Anharmonic zero-point energy of SiS₂

In dimensionless normal coordinates q ∈ ℝ⁴, without rotational and Coriolis terms, model SiS₂ by H = Σωᵢ(pᵢ² + qᵢ²)/2 + V₃ + V₄ + 0.02Σqᵢ⁶, with pᵢ = −i∂ᵢ. In cm⁻¹, ω₁ = 917 (S–Si stretch), ω₂ = 513 (S–Si stretch), ω₃ = 186 (bend) and ω₄ = 186 (bend), and

V₃ = −72q₁²q₂ − 13q₂³ + 30(q₂q₃² + q₂q₄²),
V₄ = 1.3q₁⁴ + 4.3q₁²q₂² − 6.6(q₁²q₃² + q₁²q₄²) + 0.42q₂⁴ − 3.3(q₂²q₃² + q₂²q₄²) + 0.91(q₃⁴ + q₄⁴) + 1.8q₃²q₄².

These are the leading terms, rounded, of a fit to B3LYP/def2-TZVPP gradients, and the sextic wall is added by hand. Bound the lowest eigenvalue E. All claims are about this model, not about experiment.

Bounds, including any figure marked "at least", are rounded outwards (lower ones down, upper ones up), and the threshold for t is rounded up. Widths and percentages come from the printed numbers.

The wall is needed. Without it, the potential along q = t(0, −1, 1, 0) is 349.5t² − 17t³ − 1.97t⁴, negative beyond t = 9.69, so a wave packet moved out there has arbitrarily low energy.

The harmonic ground state has energy 901, plus ¾(1.3 + 0.42 + 1.82) + ¼(4.3 − 13.2 − 6.6 + 1.8) = −0.77 from V₄ and 0.15 from the wall. So E ≤ 900.38. At second order, V₃'s mean slopes lower this by 25.5²/1026 = 0.6338, and its three-quantum states by 1.1430 (0.5522 from q₁²q₂). The result, 898.6032, is no bound.

For polynomials Wᵢ(q), ‖(∂ᵢ + Wᵢ)ψ‖² ≥ 0 says that pᵢ² ≥ ∂ᵢWᵢ − Wᵢ². So E ≥ L if the potential plus Σωᵢ(∂ᵢWᵢ − Wᵢ²)/2 − L is a sum of squares. A semidefinite program finds W and Gram matrices of sizes 10, 6, 6, 2, 6, 2, 2 and 1, which are then made exact and checked. The slack is the distance from L to the best upper bound, 898.590, relative to the 1.79 by which the harmonic state lies above that.

terms in Wᵢ | coefficients | L | slack | time
linear | 5 | 478.0 | 23500% | 100 ms
linear, and qᵢ², qᵢ³ | 10 | 815.2 | 4660% | 100 ms
any quadratic (without qᵢ³) | 12 | 676.9 | 12400% | 200 ms
cubic in qᵢ and one other mode | 28 | 898.40 | 11% | 100 ms
any cubic | 28 | 898.40 | 11% | 100 ms

Ritz's method gives E ≤ 899.75 with up to 2 quanta (15 states), 898.594 with up to 4 quanta (70 states), 898.591 with up to 6 quanta (210 states) and 898.590 with up to 14 quanta (3060 states).

The last certificate's largest terms are

W₁ ≈ 0.9984q₁ − 0.0612q₁q₂ − 0.0038q₁q₃² − 0.0038q₁q₄² + 0.0012q₁³
W₂ ≈ 0.9986q₂ − 0.0514 − 0.0307q₁² + 0.0297q₃² + 0.0297q₄²
W₃ ≈ 0.9958q₃ + 0.0794q₂q₃ − 0.0147q₁²q₃ − 0.0056q₂²q₃ + 0.0039q₃³
W₄ ≈ 0.9958q₄ + 0.0794q₂q₄ − 0.0147q₁²q₄ − 0.0056q₂²q₄ + 0.0039q₄³

To first order, −72q₁²q₂ calls for 2·(−72)/2347 = −0.061 as the coefficient of q₁q₂ in W₁; the optimum has −0.061. The dual program is a relaxation: it minimizes the energy over moments of q that obey just these inequalities. The next table gives the fall in L when one Wᵢ alone is kept linear, and uncertified moments for linear W / cubic W / the best Ritz state.

mode | loss | ⟨q⟩ | ⟨q²⟩ | ⟨q⁴⟩
1 (917) | 160 | 0 | 0.960 / 0.504 / 0.504 | 99.20 / 0.72 / 0.76
2 (513) | 76 | 0.011 / 0.050 / 0.050 | 0.869 / 0.508 / 0.508 | 46.20 / 0.76 / 0.78
3 (186) | 0.36 | 0 | 1.013 / 0.503 / 0.502 | 64.88 / 0.78 / 0.76
4 (186) | 0.36 | 0 | 1.013 / 0.503 / 0.502 | 64.88 / 0.78 / 0.76

Of the first row's slack, the second row (one-mode terms) removes 80%, and the fourth (those and pairs of modes) 99.955%. For this model of SiS₂, 898.40 ≤ E ≤ 898.590, a width of 0.021% of E. The harmonic value 901 is too high by at least 2.4, and the second-order one is too high by at least 0.013. With the wall raised from 0.02, the same methods give [898.64, 898.90] (width 0.26) at 0.06 and [899.31, 899.96] (width 0.65) at 0.2.

Gaps and ratios use the printed bounds unless stated. Intermediate decimals and uncertified values are each rounded from full precision. The final lower bound is the row 'any cubic', and needs its whole certificate, not just the terms printed.